Stretching zero-point energy of dichloroacetaldehyde

Consider the 6 bonds of dichloroacetaldehyde (SMILES O=CC(Cl)Cl), with the dihedral H–C–C–O near 0°, leaving out all other motion: 1 and 2 are C–Cl (1.791 Å, a = 1.73 Å⁻¹); 3 is C–C (1.526 Å, a = 1.93 Å⁻¹); 4 is C–O (1.199 Å, a = 2.22 Å⁻¹); 5 is C–H (1.096 Å, a = 1.95 Å⁻¹); 6 is C–H (1.118 Å, a = 1.97 Å⁻¹). With Δrᵢ a bond's extension and aᵢ its Morse parameter, let xᵢ = aᵢΔrᵢ ∈ ℝ, pᵢ = −i∂/∂xᵢ and yᵢ = 1 − exp(−xᵢ). Wilson's kinetic matrix and B3LYP/def2-SVP force constants, rounded and without couplings under 0.4%, give symmetric matrices g and f. In cm⁻¹, H = p·gp + y·fy, with

p·gp = 5.65(p₁² + p₂²) + 10.5p₃² + 12.1p₄² + 68.9p₅² + 70.4p₆² − 3.2p₁p₂ − 2.9(p₁p₃ + p₂p₃) − 3(p₁p₅ + p₂p₅) − 6.5p₃p₄ − 3.8p₃p₅ − 4.3p₃p₆ − 6.8p₄p₆,
y·fy = 26100(y₁² + y₂²) + 27000y₃² + 73600y₄² + 36300y₅² + 31100y₆² + 8100y₁y₂ + 2900(y₁y₃ + y₂y₃) + 390(y₁y₄ + y₂y₄) + 610(y₁y₅ + y₂y₅) + 410(y₁y₆ + y₂y₆) + 10000y₃y₄ + 260y₃y₅ + 990y₃y₆ + 5900y₄y₆.

Bound its lowest eigenvalue E. All claims are about this model, not about experiment.

Bounds, including any figure marked "at least", are rounded outwards (lower ones down, upper ones up); within lower bounds, ε and d·η/2 are rounded up, and the bonds' energies down. The percentages below come from the printed numbers.

Uncoupled, each bond would be a Morse oscillator with energy √(gᵢᵢfᵢᵢ) − gᵢᵢ/4, in all 2·382.599 + 529.822 + 940.670 + 1564.252 + 1462.076 = 5262.018. Since |2gᵢⱼpᵢpⱼ| ≤ ε(gᵢᵢpᵢ² + gⱼⱼpⱼ²) for ε = |gᵢⱼ|/√(gᵢᵢgⱼⱼ), and likewise for f, paying for the cross terms leaves the shares (0.45, 0.45, 0.182, 0.594, 0.775, 0.803) of the gᵢᵢ and (0.766, 0.766, 0.754, 0.815, 0.975, 0.904) of the fᵢᵢ. So E ≥ 2·224.82 + 196.76 + 654.8 + 1361.37 + 1246.55 = 3909.12, and with one quantum in bond 3 the next level is at least 4299.78.

Completing a square with any vector field F(x) gives p·gp ≥ div F − F·g⁻¹F. Take F = N(y − η) for a matrix N with diagonal d, so that div F = Σdᵢ(1 − yᵢ), and put η = f⁻¹d/2. What remains is a quadratic form, and

E ≥ tr N − d·η/2 whenever f − Nᵀg⁻¹N ⪰ 0.

For N = diag(256.5, 256.5, 304.7, 778.1, 1457.1, 1384.1) that matrix has the pivots 12200, 12200, 15100, 15200, 1980, 3.09, and E ≥ 4437 − 32.78. The choice N = √(gf) makes the matrix vanish. Its trace is half the sum of the harmonic frequencies 636.4, 799.7, 1027.0, 1866.9, 2954.7, 3163.9, which before their rounding is at least 5224.22. It has d = (368.08, 368.08, 504.32, 927.73, 1580.60, 1475.42) and η = (0.00534, 0.00534, 0.00734, 0.00485, 0.0217, 0.0231), whose unrounded values give d·η/2 ≤ 40.21.

From above, take the product of exp(−bᵢ(1 − mᵢ)xᵢ + bᵢyᵢ), with b = (67.97, 67.97, 50.71, 77.99, 22.95, 21.02) and means ⟨y⟩ = m = (0.00558, 0.00558, 0.00782, 0.00492, 0.0217, 0.0231). Its energy is 2611.83 (kinetic) + 2611.89 (variances) + 40.80 (m·fm). Ritz's method multiplies it by polynomials in y. Each distance below is to the best opposite bound, 5184.01 or 5184.30, relative to the anharmonic correction 40.21.

method | bound | distance | time
N diagonal | ≥ 4404.22 | 1940% | 30 ms
N on bonds that meet (24 entries) | ≥ 5172.8 | 29% | 40 ms
N full (36 entries) | ≥ 5184.01 | 0.72% | 20 ms
degree 0 (1 function) | ≤ 5264.6 | 200% | 40 ms
degree 2 (28 functions) | ≤ 5190.1 | 15% | 40 ms
degree 4 (210 functions) | ≤ 5184.75 | 1.8% | 60 ms
degree 6 (924 functions) | ≤ 5184.34 | 0.82% | 80 ms
degree 8 (3003 functions) | ≤ 5184.30 | 0.72% | 200 ms

Temple's inequality cannot start, since 4299.78 is 885 below the trial energy. So 5184.01 ≤ E ≤ 5184.30 for dichloroacetaldehyde, and the uncoupled value is too high by at least 77.

Forcing some entries of N to zero, and maximizing its trace again, shows what the 5 kinds of pair with the largest |NᵢⱼNⱼᵢ| are worth; the loss is the fall in the lower bound. Couplings are relative to the geometric mean of the diagonal, and the correlation of the y's is the Ritz state's.

pairs | bonds | in g | in f | correlation | loss
(3,4) | C–C, C–O | −0.288 | 0.112 | −0.196 | 130
(1,3) (2,3) | C–Cl, C–C | −0.188 | 0.055 | −0.124 | 110
(1,2) | C–Cl, C–Cl | −0.283 | 0.155 | −0.228 | 60
(3,6) | C–C, C–H | −0.079 | 0.017 | −0.040 | 50
(3,5) | C–C, C–H | −0.071 | 0.004 | −0.033 | 41

For other masses, recalculate the full N, and the Ritz value at degree 8 with b and m adapted to the new g. A deuteron on bond 5 makes g₅₅ = 37.12 and 4767.77 ≤ E ≤ 4768.07. A deuteron on bond 6 makes g₆₆ = 37.97 and 4793.55 ≤ E ≤ 4793.86. In this model deuterium therefore prefers bond 5 (C–H), by at least 25 cm⁻¹.

Gaps and ratios use the printed bounds unless stated. Intermediate decimals and uncertified values are each rounded from full precision. The final lower bound is that of the full N, kept to eight decimals.